Supersymmetric fermions on a graph of five sites and six bonds

Spinless fermions may not occupy both ends of a bond, and the bonds are 1–2, 1–3, 2–3, 2–4, 3–4, 3–5. Pᵢ projects on the states with all neighbours of i empty, and H = Σᵢ λᵢ²Pᵢ + Σ λᵢλⱼ(Pᵢc†ᵢcⱼPⱼ + h.c.), the second sum over bonds. Find the lowest eigenvalue E₀, and the particle numbers N at which it occurs, for
  (a) λ = (2, 1, 2, 2, 1)
  (b) λ = (2, 1, 1, 2, 1)
  (c) λ = (2, 3, 3, 2, 2)
  (d) λ = (1, 1, 2, 2, 1)

(a) Q = Σ λᵢcᵢPᵢ has Q² = 0 and QQ† + Q†Q = H. So H ≥ 0, and Q pairs every state of positive energy with one of the other parity. Counting configurations by N gives Witten's index 1 − 5 + 4 − 1 = −1, so E₀ = 0. With kets listing the occupied sites, created in ascending order, Q|i⟩ = λᵢ|∅⟩ and
  Q|14⟩ = −2|1⟩ + 2|4⟩; Q|15⟩ = −|1⟩ + 2|5⟩; Q|25⟩ = −|2⟩ + |5⟩; Q|45⟩ = −|4⟩ + 2|5⟩
  Q|145⟩ = |14⟩ − 2|15⟩ + 2|45⟩
On N = 1 to 3, Q has the ranks 1, 3, 1, whatever the λ, as rescaling each ket by the product of its λᵢ shows. A sector has as many zero-energy states as configurations, minus the ranks of Q into it and out of it. At N = 1 the number of zero-energy states is 5 − 1 − 3 = 1, namely 2|1⟩ + |2⟩ − 5|3⟩ + 2|4⟩ + |5⟩. On that state Q gives the coefficients 4 + 1 − 10 + 4 + 1 on |∅⟩, and Q† gives −4 + 4 on |14⟩, −2 + 2 on |15⟩, −1 + 1 on |25⟩, −2 + 2 on |45⟩. All these sums vanish. So E₀ = 0, and it occurs only at N = 1.

(b) Now
  Q|14⟩ = −2|1⟩ + 2|4⟩; Q|15⟩ = −|1⟩ + 2|5⟩; Q|25⟩ = −|2⟩ + |5⟩; Q|45⟩ = −|4⟩ + 2|5⟩
  Q|145⟩ = |14⟩ − 2|15⟩ + 2|45⟩
On N = 1 to 3, Q has the ranks 1, 3, 1. At N = 1 the number of zero-energy states is 5 − 1 − 3 = 1, namely 2|1⟩ + |2⟩ − 10|3⟩ + 2|4⟩ + |5⟩. On that state Q gives the coefficients 4 + 1 − 10 + 4 + 1 on |∅⟩, and Q† gives −4 + 4 on |14⟩, −2 + 2 on |15⟩, −1 + 1 on |25⟩, −2 + 2 on |45⟩. All these sums vanish. So E₀ = 0, and it occurs only at N = 1.

(c) Now
  Q|14⟩ = −2|1⟩ + 2|4⟩; Q|15⟩ = −2|1⟩ + 2|5⟩; Q|25⟩ = −2|2⟩ + 3|5⟩; Q|45⟩ = −2|4⟩ + 2|5⟩
  Q|145⟩ = 2|14⟩ − 2|15⟩ + 2|45⟩
On N = 1 to 3, Q has the ranks 1, 3, 1. At N = 1 the number of zero-energy states is 5 − 1 − 3 = 1, namely 2|1⟩ + 3|2⟩ − 7|3⟩ + 2|4⟩ + 2|5⟩. On that state Q gives the coefficients 4 + 9 − 21 + 4 + 4 on |∅⟩, and Q† gives −4 + 4 on |14⟩, −4 + 4 on |15⟩, −6 + 6 on |25⟩, −4 + 4 on |45⟩. All these sums vanish. So E₀ = 0, and it occurs only at N = 1.

(d) Now
  Q|14⟩ = −2|1⟩ + |4⟩; Q|15⟩ = −|1⟩ + |5⟩; Q|25⟩ = −|2⟩ + |5⟩; Q|45⟩ = −|4⟩ + 2|5⟩
  Q|145⟩ = |14⟩ − 2|15⟩ + |45⟩
On N = 1 to 3, Q has the ranks 1, 3, 1. At N = 1 the number of zero-energy states is 5 − 1 − 3 = 1, namely 2|1⟩ + 2|2⟩ − 7|3⟩ + 4|4⟩ + 2|5⟩. On that state Q gives the coefficients 2 + 2 − 14 + 8 + 2 on |∅⟩, and Q† gives −4 + 4 on |14⟩, −2 + 2 on |15⟩, −2 + 2 on |25⟩, −4 + 4 on |45⟩. All these sums vanish. So E₀ = 0, and it occurs only at N = 1.